Magnetization curves of an Ising model on the ABC-stacked triangular lattice, with J₁, J₂, J₄ and J₅

The infinite ABC-stacked triangular lattice consists of the integer points (x, y, z) with x − y ≡ z mod 3, with metric R² = x² + xy + y² + 4z². Each site has a spin σ = ±1, and H = Σ J σᵢσⱼ, counting each pair once, with couplings labelled by symmetry class.

class | R² | example | pairs per site
1 | 3 | (0,0,0) to (1,1,0) | 3
2 | 5 | (0,0,0) to (1,0,1) | 3
4 | 9 | (0,0,0) to (3,0,0) | 3
5 | 11 | (0,0,0) to (2,1,1) | 6

Bound the least energy per site E₀ at each magnetization M from 0 to 1, for (J₁, J₂, J₄, J₅) = (8, 2, 1, 1), (10, −5, 7, −4), (8, 2, −5, 2) and (8, 8, −5, 3).

With spatial averages M = ⟨σ⟩ and C = ⟨σᵢσⱼ⟩, the energy per site is E = 3J₁C₁ + 3J₂C₂ + 3J₄C₄ + 6J₅C₅. An inequality that holds in every state of a small cluster can be averaged over all the cluster's symmetry images. That makes it a linear constraint on these moments in any configuration, periodic or not. Below, a, b, c, … are the values on a cluster's sites, in order, and brackets give the classes of their pairs. Coexisting domains of two structures attain the chord between their points (M, E). Kanamori's method proves a chord to be E₀ by writing E minus the chord as a sum of nonnegative terms.

For (8, 2, 1, 1), E = 24C₁ + 6C₂ + 3C₄ + 6C₅. A search of periodic cells suggests these structures, with moments (M, C₁, C₂, C₄, C₅):
I: σ = −1 only where y ≡ 0 mod 2 (2-site cell); (0, −1/3, −1/3, −1/3, −1/3); E = −13
II: σ = −1 only at (0,0,0), with periods (2,0,−1), (2,−2,1), (0,2,1) (4-site cell); (1/2, 0, 0, 0, 0); E = 0
III: σ = +1 everywhere; (1, 1, 1, 1, 1); E = 39

On the tetrahedron a (0,0,0), b (0,3,0), c (1,0,1), d (−1,1,1) [cd in class 1; ac, ad in 2; ab in 4; bc, bd in 5], ⟨(a+b+c+d−1)²⟩ = 5 − 8M + 2C₁ + 4C₂ + 2C₄ + 4C₅ ≥ 1, as the sum is odd, so L₁ = 2 − 4M + C₁ + 2C₂ + C₄ + 2C₅ ≥ 0.
On the parallelogram a (0,0,0), b (1,1,0), c (0,−1,1), d (1,0,1) [ab, cd in 1; ac, ad, bd in 2; bc in 5], ⟨(a+b+c+d−1)²⟩ = 5 − 8M + 4C₁ + 6C₂ + 2C₅ ≥ 1, so L₂ = 2 − 4M + 2C₁ + 3C₂ + C₅ ≥ 0.
On the tetrahedron a (0,0,0), b (1,1,0), c (−1,2,0), d (0,−1,1) [ab, ac, bc in 1; ad in 2; bd, cd in 5], ⟨(a+b+c+d−1)²⟩ = 5 − 8M + 6C₁ + 2C₂ + 4C₅ ≥ 1, so L₃ = 2 − 4M + 3C₁ + C₂ + 2C₅ ≥ 0.
On the rhombus a (2,−1,0), b (0,0,0), c (3,0,0), d (1,1,0) [ab, ac, ad, bd, cd in 1; bc in 4], ⟨(a+b+c+d−1)²⟩ = 5 − 8M + 10C₁ + 2C₄ ≥ 1, so L₄ = 2 − 4M + 5C₁ + C₄ ≥ 0.
Chord I–II is exact, as E − (26M − 13) = (1/12)L₁ + (7/6)L₂ + (7/3)L₃ + (35/12)L₄ ≥ 0.
On (0,0,0), (2,1,1) [in class 5], L₅ = ⟨(1−a)(1−b)⟩ = 1 − 2M + C₅ ≥ 0.
On (0,0,0), (3,0,0) [in class 4], L₆ = ⟨(1−a)(1−b)⟩ = 1 − 2M + C₄ ≥ 0.
On (0,0,0), (1,0,1) [in class 2], L₇ = ⟨(1−a)(1−b)⟩ = 1 − 2M + C₂ ≥ 0.
On (0,0,0), (1,1,0) [in class 1], L₈ = ⟨(1−a)(1−b)⟩ = 1 − 2M + C₁ ≥ 0.
Chord II–III is exact, as E − (78M − 39) = 6L₅ + 3L₆ + 6L₇ + 24L₈ ≥ 0.

So in a field, with energy E − hM, M = 0 for 0 < h < 26, M = 1/2 for 26 < h < 78 and M = 1 for h > 78. A linear program at fixed M also bounds E₀, starting from the range that the one-site moment leaves each term alone (Fréchet's inequalities). The table gives its bound at the M of I and II as larger clusters are admitted, and the worst gap there, relative to the 13 by which I beats a random arrangement with the same M, which has E = 0.

M | 0 | 1/2 | gap
each term alone (Fréchet) | −39 | 0 | 200%
plus L on ≤ 4 sites | −13 | 0 | 0

For (10, −5, 7, −4), E = 30C₁ − 15C₂ + 21C₄ − 24C₅. The candidates are:
IV: σ = −1 only where x + z ≡ 0 mod 2 (2-site cell); (0, −1/3, 1/3, −1/3, 1/3); E = −30
V: σ = −1 only at (0,0,0), (−2,1,0), (2,2,0), (1,4,0), (1,0,1), (2,1,1), (4,3,1), with periods (5,0,−1), (5,−5,1), (0,5,1) (25-site cell); (11/25, 1/25, 1/5, −3/25, 13/25); E = −84/5
III: M = 1, E = 12

On the centred triangle a (0,0,0), b (3,0,0), c (1,1,0), d (0,3,0) [ac, bc, cd in 1; ab, ad, bd in 4], ⟨(a+b+c+d−1)²⟩ = 5 − 8M + 6C₁ + 6C₄ ≥ 1, so L₉ = 2 − 4M + 3C₁ + 3C₄ ≥ 0.
On the sites of L₃, ⟨(a+b+c−d−1)²⟩ = 5 − 4M + 6C₁ − 2C₂ − 4C₅ ≥ 1, so L₁₀ = 2 − 2M + 3C₁ − C₂ − 2C₅ ≥ 0.
On a (0,0,0), b (0,3,0), c (1,0,1), d (−1,1,1), e (2,1,1), add these lines, whose means follow the arrows:
  −(b + e) → −2M
  cd + ce → 2C₁
  −(ac + ad) → −2C₂
  ab + de → 2C₄
  −(ae + bc + bd) → −3C₅
Over 2⁵ states the least sum is −3, so L₁₁ = 3 − 2M + 2C₁ − 2C₂ + 2C₄ − 3C₅ ≥ 0.
Chord IV–V is exact, as E − (30M − 30) = 3L₉ + 3L₁₀ + 6L₁₁ ≥ 0.
On a (0,0,0), b (0,3,0), c (1,0,1), d (−1,1,1), e (2,1,1), f (0,2,1), add:
  −(c + d + e + f) → −4M
  cd + ce + cf + df → 4C₁
  −(ac + ad + bf) → −3C₂
  ab + de → 2C₄
  −(ae + bc + bd) → −3C₅
Over 2⁶ states the least sum is −4, so L₁₂ = 4 − 4M + 4C₁ − 3C₂ + 2C₄ − 3C₅ ≥ 0.
Chord V–III is exact, as E − ((360/7)M − 276/7) = (99/7)L₆ + (48/7)L₁₀ + (15/7)L₁₁ + (9/7)L₁₂ ≥ 0.
So M = 0 for 0 < h < 30, M = 11/25 for 30 < h < 360/7 and M = 1 for h > 360/7. At M = 0 the linear program's bound, with Fréchet's inequalities always kept, drops from −30 to −228/7 without L₉, −31 without L₁₀ and −110/3 without L₁₁. No other single L matters there.

For (8, 2, −5, 2), E = 24C₁ + 6C₂ − 15C₄ + 12C₅. The candidates are:
VI: σ = −1 only where 2x + z ≡ 0, 1, 3 mod 6 (6-site cell); (0, −1/3, −1/9, 1, −1/9); E = −25
VII: σ = −1 only where y ≡ 0 mod 3 (3-site cell); (1/3, −1/3, 1/9, 1, 1/9); E = −21
VIII: σ = −1 only where 2x + z ≡ 0 mod 6 (6-site cell); (2/3, 1/3, 1/3, 1, 1/3); E = −1
III: M = 1, E = 27

On (0,0,0), (0,3,0), (1,0,1) [ac in 2; ab in 4; bc in 5], (b+c−a)² ≥ 1 gives L₁₃ = 1 − C₂ − C₄ + C₅ ≥ 0.
On (2,−1,0), (0,0,0), (1,1,0) [all pairs in class 1], (a+b+c)² ≥ 1 gives L₁₄ = 1 + 3C₁ ≥ 0.
On a (2,−1,0), b (0,0,0), c (3,0,0), d (1,1,0), e (1,0,1), f (2,1,1), g (0,2,1), add:
  −(a + b + d + e + f + g) → −6M
  ab + ad + bd + ef + eg + fg → 6C₁
  ae + be + de + df + dg → 5C₂
  −2bc → −2C₄
  2cg + ag + bf → 4C₅
  af − bg → 0, in a further class 3, with R² = 8
Over 2⁷ states the least sum is −5, so L₁₅ = 5 − 6M + 6C₁ + 5C₂ − 2C₄ + 4C₅ ≥ 0.
Chord VI–VII is exact, as E − (12M − 25) = 4L₁₃ + 4L₁₄ + 2L₁₅ + 7(1 − C₄) ≥ 0.
On the sites of L₁₅, add:
  −3(a + b + d + e + f + g) → −18M
  ab + ad + bd + ef + eg + fg → 6C₁
  ae + be + de + df + dg → 5C₂
  −2bc → −2C₄
  2cg + ag + bf → 4C₅
  af − bg → 0, in class 3
Over 2⁷ states the least sum is −9, so L₁₆ = 9 − 18M + 6C₁ + 5C₂ − 2C₄ + 4C₅ ≥ 0.
Chord VII–VIII is exact, as E − (60M − 41) = 12L₈ + 4L₁₃ + 2L₁₆ + 7(1 − C₄) ≥ 0.
Chord VIII–III is exact, as E − (84M − 57) = 12L₅ + 6L₇ + 24L₈ + 15(1 − C₄) ≥ 0.
So M = 0 for 0 < h < 12, M = 1/3 for 12 < h < 60, M = 2/3 for 60 < h < 84 and M = 1 for h > 84. At M = 0 the linear program's bound drops from −25 to −29 without L₁₃, −141/5 without L₁₄ and −29 without L₁₅. No other single L matters there.

For (8, 8, −5, 3), E = 24C₁ + 24C₂ − 15C₄ + 18C₅. The candidates are:
IX: σ = −1 only where z ≡ 0 mod 2 (2-site cell); (0, 1, −1, 1, −1); E = −33
X: σ = −1 only where 2x + z ≡ 0, 2 mod 6 (6-site cell); (1/3, 1/3, −1/3, 1, −1/3); E = −21
VIII: M = 2/3, E = 7
III: M = 1, E = 51

Chord IX–X is exact, as E − (36M − 33) = 6L₂ + 4L₁₃ + 2L₁₅ + 7(1 − C₄) ≥ 0.
Chord X–VIII is exact, as E − (84M − 49) = 2L₅ + 4L₇ + 4L₁₆ + 7(1 − C₄) ≥ 0.
Chord VIII–III is exact, as E − (132M − 81) = 18L₅ + 24L₇ + 24L₈ + 15(1 − C₄) ≥ 0.
So M = 0 for 0 < h < 36, M = 1/3 for 36 < h < 84, M = 2/3 for 84 < h < 132 and M = 1 for h > 132. At M = 0 the linear program's bound drops from −33 to −37 without L₁₅. No other single L matters there.

The searches whose results were kept took 0.5 s, with candidate clusters and inequalities already listed.